Twelve electrons in a three-dimensional parabolic dot

N = 12 electrons have H = Σ½(pᵢ² + rᵢ²) + ΣV(rᵢⱼ) on ℝ³, in oscillator units, with V = 0.5/r for each of 66 pair distances r. This is Hooke's atom with ω = 4 in atomic units. E is the ground-state energy.

Bounds are rounded outwards (lower ones down, upper ones up), and the constants in the tangent and Onsager bounds in the safe direction; a tiny safety margin can shift even round values. Gaps come from the printed numbers.

Filling shells gives 2 × 1.5 + 6 × 2.5 + 4 × 3.5 = 32 for V = 0, of which 30.5 is internal. Keeping fractions x of the internal kinetic energy and y of the trap leaves 30.5√(xy).

Tangent: convexity in r² gives 1/r ≥ 3/(2 × 2.6) − r²/(2 × 2.6³). Over 66 pairs that uses 12 × 0.5/2.6³ ≤ 0.34138 of the trap, so E ≥ 1.5 + 30.5√0.65862 + 49.5/2.6, at least 45.29.

Pairs: give them 0.1 of the kinetic energy and 0.42 of the trap, as 0.2p²/12 + 0.42r²/24 + 0.5/r each. Its levels are certified to be at least 0.3392 if even and 0.3450 if odd, and the Young diagram [2⁶] allows the most even pairs, (66 − 24)/2 = 21. So E ≥ 1.5 + 30.5√(0.9 × 0.58) + 21 × 0.3392 + 45 × 0.3450 ≥ 46.18. Giving them everything, as Hall and Post do, yields 43.13.

Onsager: centre a countercharge 12 on the centre of mass, ρ = 0, filling a ball of radius 2.55. Its potential is at least 18(1 − ρ²/19.5075)/2.55, and its self-energy is 86.4/2.55. Spreading each electron in a ball of radius 2.55/∛12 costs at most 0.9∛12/2.55. As field energy is positive, ΣV + 0.36186 × ½Σρᵢ² ≥ 0.5 × (50.823 − 9.697) up to rounding, so E ≥ 1.5 + 30.5√0.63814 + 20.563, at least 46.42.

From above, average the C(12, 4) determinants of least quanta at internal frequency Ω. By relative quanta q, with 1/r in units of √(Ω/2π):
q | pairs | ⟨1/r⟩ | product
0 | 969/88 | 2 | 22.023
1 | 402/11 | 4/3 | 48.727
2 | 369/44 | 7/6 | 9.784
3 | 105/11 | 1 | 9.545
4 | 45/88 | 11/12 | 0.469
The sum is 90.548, so the energy is 1.5 + 15.25(Ω + 1/Ω) + 18.062√Ω, and Ω = 0.77 gives E ≤ 48.90.

Relative to the shift 48.90 − 32, the gaps are 21% for the tangent, 16% for pairs and 15% for Onsager, so 46.42 ≤ E ≤ 48.90.

For other N:
N | free | tangent point | tangent bound | radius | Onsager | Ω | upper
6 | 13 | 2.3 | 16.37 | 2.3 | 16.39 | 0.84 | 17.31
11 | 28.5 | 2.55 | 39.74 | 2.5 | 40.61 | 0.78 | 42.81
13 | 35.5 | 2.65 | 51.00 | 2.6 | 52.44 | 0.76 | 55.20
24 | 78 | 3 | 127.51 | 2.9 | 134.66 | 0.69 | 140.76